Is there a gap in a chain of 4 species with biased exchange?

Each site of an infinite chain has the states |0⟩, |1⟩, |2⟩, |3⟩, and H = Σhᵢ, where hᵢ acts on 2 consecutive sites as P₁ + P₂ + P₃ + P₄ + P₅ + P₆ + (1/4)P₇, with orthogonal projectors on
P₁: |01⟩ − 2|10⟩
P₂: |02⟩ − 4|20⟩
P₃: 2|03⟩ − 3|30⟩
P₄: |12⟩ − 3|21⟩
P₅: |13⟩ − 4|31⟩
P₆: |23⟩ − 3|32⟩
P₇: |33⟩
Bound Δ, the infimum of the positive spectrum over all finite defects and domain walls between zero-energy states.

All bounds are rounded outwards (lower ones down, upper ones up). The percentage after “at least” comes from the printed bounds, and is rounded down.

The moves conserve the counts N(1), N(2) and N(3). Up to period 3, the repeating patterns on which no term acts are 0, 1 and 2.

Upper bounds. H maps a finite defect in such patterns only to other shapes and positions of it, and any positive level among these is at least Δ (z is the Bloch phase per step, tried at ±1). A search of hundreds of defects for low levels gave these examples:
- …000 2 000… only hops, in steps of 1. On it 17H = 17 − 4z − 4z⁻¹. At z = 1 this is 9/17.
- …000 1 000… only hops, in steps of 1. On it 5H = 5 − 2z − 2z⁻¹. At z = 1 this is 1/5.
- …000 3 000… only hops, in steps of 1. On it 13H = 13 − 6z − 6z⁻¹. At z = 1 this is 1/13.

On 3 sites, h₁+h₂ splits the strings on which it acts into connected classes. Those with the lowest nonzero levels are:
003 030 300: [[4,−6,0], [−6,13,−6], [0,−6,9]]/13, eigenvalues 0, 7/13, 19/13
013 031 103 130 301 310: [[286,−260,−442,0,0,0], [−260,1380,0,0,−510,0], [−442,0,1224,−510,0,0], [0,0,−510,830,0,−260], [0,−510,0,0,986,−442], [0,0,0,−260,−442,1924]]/1105, characteristic polynomial x(x − 2)(221x² − 442x + 168)², eigenvalues 0, 0.510 (×2), 1.49 (×2), 2
023 032 203 230 302 320: [[351,−663,−520,0,0,0], [−663,2669,0,0,−1020,0], [−520,0,2760,−1020,0,0], [0,0,−1020,1751,0,−663], [0,−1020,0,0,1660,−520], [0,0,0,−663,−520,4069]]/2210, characteristic polynomial x(x − 2)(34x² − 68x + 25)², eigenvalues 0, (34 − 3√34)/34 (×2), (34 + 3√34)/34 (×2), 2
033 303 330: [[29,−24,0], [−24,52,−24], [0,−24,49]]/52, characteristic polynomial 2704x³ − 6760x² + 4325x − 557, eigenvalues 0.172, 0.770, 1.56
133 313 331: [[21,−16,0], [−16,68,−16], [0,−16,81]]/68, characteristic polynomial 4624x³ − 11560x² + 8125x − 1317, eigenvalues 0.231, 0.902, 1.37
233 323 332: [[7,−6,0], [−6,20,−6], [0,−6,23]]/20, characteristic polynomial 400x³ − 1000x² + 689x − 107, eigenvalues 0.219, 0.863, 1.42
333: 1/2

Lower bounds. Let εₘ be the least nonzero level of m consecutive terms with open ends. Terms more than 1 apart commute, so their products are ≥ 0, and ‖h‖ ≤ 1. Squaring the block and adding its translates, as Knabe did, then gives Δ ≥ (mεₘ − 1)/(m − 1), which no length below makes positive. A semidefinite program also finds a γ for which H² − γH splits into positive m-term pieces and positive distant products, so Δ ≥ γ.
m | largest matrix | εₘ ≥ | in the class of | unknowns in the program | γ | seconds
2 | 6 | 0.1717 | 033 | 7 | 0.0769230 | 0.05
3 | 24 | 0.1372 | 0033 | – | not run | 0.02
4 | 60 | 0.1189 | 00033 | – | not run | 0.07
5 | 180 | 0.1081 | 000033 | – | not run | 0.3

A short certificate, checked exactly, is M = {h₁,h₂} + ΣᵢΣ_P aᵢ(P) g(P) Pᵢ ≥ 0, where h = Σg(P) P:
projector | g | a₁, a₂ | g − Σa
P₁, P₂ | 1 | 2/3, 10/39 | 1/13
P₃ | 1 | 6/13, 6/13 | 1/13
P₄ | 1 | 1/2, 11/26 | 1/13
P₅ | 1 | 1/3, 23/39 | 1/13
P₆ | 1 | 1/4, 35/52 | 1/13
P₇ | 1/4 | −1/3, 79/156 | 1/13
The anticommutators have total weight 1 at distance 1, as in H², and farther terms commute and have products ≥ 0. So the translates of M add up to at most H² − (1/13)H, and Δ ≥ 1/13. On each class of connected states on which a term acts, M is
001 010 100 (and 1 more with this spectrum): [[50,−178,156], [−178,642,−572], [156,−572,520]]/975, characteristic polynomial x(24375x² − 30300x + 224), eigenvalues 0, 0.00744, 1.24
002 020 200 (and 1 more with this spectrum): [[170,−836,624], [−836,4410,−4264], [624,−4264,7072]]/11271, eigenvalues 0, 0.119, 0.914
003 030 300: [[24,−60,36], [−60,150,−90], [36,−90,54]]/169, eigenvalues 0 (×2), 228/169
012 021 102 120 201 210: eigenvalues 0, 0.109, 0.198, 0.928, 0.984, …
013 031 103 130 301 310: eigenvalues 0, 0.00134, 0.0265, 1.46, 1.55, …
023 032 203 230 302 320: eigenvalues 0, 0.00802, 0.0140, 1.58, 1.62, …
033 303 330: [[3427,−3816,1728], [−3816,7200,−5256], [1728,−5256,4724]]/8112, eigenvalues 0.00387, 0.275, 1.61
112 121 211 (and 1 more with this spectrum): [[55,−204,117], [−204,794,−546], [117,−546,585]]/1300, characteristic polynomial x(65000x² − 71700x + 7189), eigenvalues 0, 0.112, 0.992
113 131 311: [[391,−1720,624], [−1720,7725,−3380], [624,−3380,3536]]/11271, eigenvalues 0, 0.151, 0.883
123 132 213 231 312 321: eigenvalues 0, 0.157, 0.229, 0.928, 0.982, …
133 313 331: eigenvalues 0.0826, 0.295, 1.20
223 232 322: [[175,−603,234], [−603,2108,−897], [234,−897,585]]/2600, eigenvalues 0, 0.0689, 1.03
233 323 332: eigenvalues 0.0429, 0.253, 1.35
333: 35/208

The certificate meets the last defect's level, so Δ = 1/13 exactly. The level ε₅ exceeds Δ by at least 40%.